A moment bootstrap for the Hubbard model on the square lattice with diagonal bonds at n = 1

Spin-½ electrons move on an infinite two-dimensional lattice. The bond vectors, in the lattice basis, are of two types:
  α (sides): (1,0), (0,1), with t = 1
  β (diagonals): (1,1), (1,−1), with t = −0.5
Each site has eight bonds.

  H = −Σ_bonds t T_ij + Σ_sites U d_i,

with T_ij = Σ_σ (c†_iσ c_jσ + h.c.), n_i = n_i↑ + n_i↓ and d_i = n_i↑ n_i↓. Here U = 5. There is n = 1 electron per site, and e is the ground-state energy per site. Which families of operators raise the lower bound on e most?

Bounds on e are rounded outwards (lower ones down, upper ones up). Gaps and percentages come from the rounded bounds.

For any operators O_a, the matrix ⟨O_a† O_b⟩ is positive semidefinite. The expectation values (moments) of a ground state averaged over the symmetries of H obey this. So the least energy of all symmetric moments that do, and that have the given density, is a lower bound, which a sum of squares certifies. Sites are named by position, so 10 is the site at (1,0). The equation of motion
  [c↑(11), H] = 0.5 [c↑(00) + c↑(02) + c↑(20) + c↑(22)] − [c↑(01) + c↑(10) + c↑(12) + c↑(21)] + 5 n↓(11) c↑(11)
suggests which O to try.

Positive density matrices on single bonds, kept throughout, give e ≥ −4.8789. At that optimum the amplitudes g = ⟨c†_i↑ c_j↑⟩ around a site have Σg² = 8 × 0.4895² ≈ 1.917, above Pauli's limit ⟨n↑⟩(1 − ⟨n↑⟩) = 0.500 × 0.500 ≈ 0.250. Operators are taken from windows: those of radius 0 to 3, counted in bonds, around the sites 00 01 10 hold 3, 15, 35 and 63 sites. Taking as O every c_i and c†_i in the largest window gives −1.6613. That optimum has Σg² = 4 × 0.196² + 4 × 0.049² ≈ 0.163. The site is empty, spin up, spin down or doubly occupied with probabilities 0.020, 0.480, 0.480 and 0.020, for which Cauchy–Schwarz allows 0.480(√0.020 + √0.020)² ≈ 0.038, so no state has these moments. Adding b_iσ = (2n_i,−σ − 1)c_iσ gives −1.0358. With windows of radius 0, 1, 2 and 3 this bound is −2.3189, −1.0893, −1.0494 and −1.0358.

Upper bounds come from trial states. Uncorrelated sites, filled at random so as to minimize just the on-site terms, have energy 0. A Hartree–Fock state in a doubled cell (local spins up to 0.39, hardly any net spin) gives e ≤ −0.6818. Separate strips holding 3/4 of the bonds, in matrix-product states of bond dimension 120, give e ≤ −0.6560. A gap is the distance from a lower bound to −0.6818, relative to the energy 0.6818 gained over the uncorrelated sites.

Each round now tries every remaining family and keeps the best. One-site operators fill the window of radius 1, and the others that of radius 0, which has 3 bonds. Here a pair i, j is a bond; a triple i, j, k is any three connected sites; ñ_i = n_i − 1; S is the spin. Adjoints and all spin components are included. The 4-site ρ is the density matrix of the sites 00 01 10 11. A ground state also has ⟨[H, O]⟩ = 0, which is tried for number-conserving O of low degree whose equation needs no new moments. Each entry is the rise of the rounded lower bound, in percent of the distance 0.3540 from −1.0358 to the upper bound, and 0 stands for anything under 0.05.
family | new moments at first | round 1 | round 2 | round 3 | round 4 | round 5 | round 6
{n_i, n_i², S_i, c†_i c_j} | 60 | 0 | 1.5 | 0.2 | 0 | 0 | 0
{c_i c_i, c_i c_j} | 21 | 0 | 0 | 0 | 0 | 0 | 0
ñ_i c_j | 145 | 1.4 | 3.3 | 0.7 | 0.6 | kept | kept
S_i c_j | 146 | 14.8 | kept | kept | kept | kept | kept
c†_i c_j c_j | 148 | 0.8 | 2.1 | 0.5 | 0.5 | 0.8 | kept
S_i S_j | 2 | 0 | 0 | 0 | 0 | 0 | 0
{c†_i b_j, b†_i b_j} | 26 | 0 | 0 | 0 | 0 | 0 | 0
S_i b_j | 146 | 7.7 | 5.9 | kept | kept | kept | kept
c†_i c_j c_k | 370 | 0.1 | 1.7 | 0.5 | 0 | 0.1 | 0.3
ñ_i ñ_j c_k | 203 | 0 | 0 | 0 | 0 | 0 | 0
c_i c_j c_k | 3 | 0 | 0 | 0 | 0 | 0 | 0
4-site ρ | 157 | 0.1 | 2.6 | 1.0 | kept | kept | kept
⟨[H, O]⟩ = 0 | 0 | no equations | no equations | no equations | no equations | no equations | 0.9
Once S_i c_j is in, the gain from 4-site ρ grows from 0.1% to 2.6%. Once S_i c_j is in, the gain from ñ_i c_j grows from 1.4% to 3.3%. Most of what ñ_i c_j offered in round 2 is also supplied by S_i b_j.

In the ladder each row adds to those above it. The last columns are some uncertified means at one optimum. Sums and limits use their unrounded values.
added | moments | largest matrix | seconds for this solve alone | lower bound | gap | d_i | T_ij on α | T_ij on β | S_i·S_j on α | S_i·S_j on β | Σg² | its Cauchy–Schwarz limit
bonds only | 18 | 4 | <0.1 | −4.8789 | 616% | 0.199 | 1.958 | −1.958 | −0.451 | −0.451 | 1.917 | 0.240
c_i | 51 | 63 | 0.1 | −1.6613 | 144% | 0.020 | 0.783 | −0.196 | −0.720 | −0.371 | 0.163 | 0.038
b_i | 117 | 126 | 0.8 | −1.0358 | 52% | 0.084 | 0.626 | −0.206 | −0.434 | −0.244 | 0.109 | 0.140
S_i c_j | 263 | 132 | 1 | −0.9835 | 44% | 0.096 | 0.646 | −0.172 | −0.156 | 0.028 | 0.112 | 0.155
S_i b_j | 404 | 138 | 1 | −0.9625 | 41% | 0.100 | 0.647 | −0.171 | −0.157 | 0.022 | 0.112 | 0.161
4-site ρ | 543 | 138 | 2 | −0.9589 | 41% | 0.102 | 0.650 | −0.170 | −0.156 | 0.029 | 0.113 | 0.163
ñ_i c_j | 680 | 144 | 2 | −0.9569 | 40% | 0.102 | 0.649 | −0.171 | −0.158 | 0.030 | 0.112 | 0.163
c†_i c_j c_j | 817 | 150 | 2 | −0.9542 | 40% | 0.102 | 0.648 | −0.171 | −0.159 | 0.031 | 0.112 | 0.163
⟨[H, O]⟩ = 0 | 817 | 150 | 2 | −0.9510 | 39% | 0.100 | 0.643 | −0.166 | −0.168 | 0.032 | 0.110 | 0.160
all the others at once | 1467 | 159 | 4 | −0.9496 | 39% | 0.100 | 0.644 | −0.163 | −0.169 | 0.030 | 0.110 | 0.160
A spin with eight neighbours has Σ_j S_i·S_j ≥ −2.5. In the row 'b_i', a site holds a spin with probability 0.832, which allows −2.080, yet the sum is −2.709. The later rows respect this to 0.01.

From the bound −0.9510 after round 6, leaving out c_i costs 0.3276; b_i costs 0.2747; S_i c_j costs 0.0408; S_i b_j costs 0.0100; ñ_i c_j costs 0.0063; c†_i c_j c_j costs 0.0059; ⟨[H, O]⟩ = 0 costs 0.0032; 4-site ρ costs 0.0027.

The gap 0.2678 of the best bound splits among the terms of H by the difference of their uncertified means:
term | coefficient per site | mean in the bound | in the best trial state | part of the gap
d_i | 5 | 0.10036 | 0.10077 | 0.0021
T_ij on α bonds | −2 | 0.64405 | 0.59286 | 0.1024
T_ij on β bonds | 1 | −0.16326 | 0.00000 | 0.1633

Result: −0.9496 ≤ e ≤ −0.6818, a gap of 39%.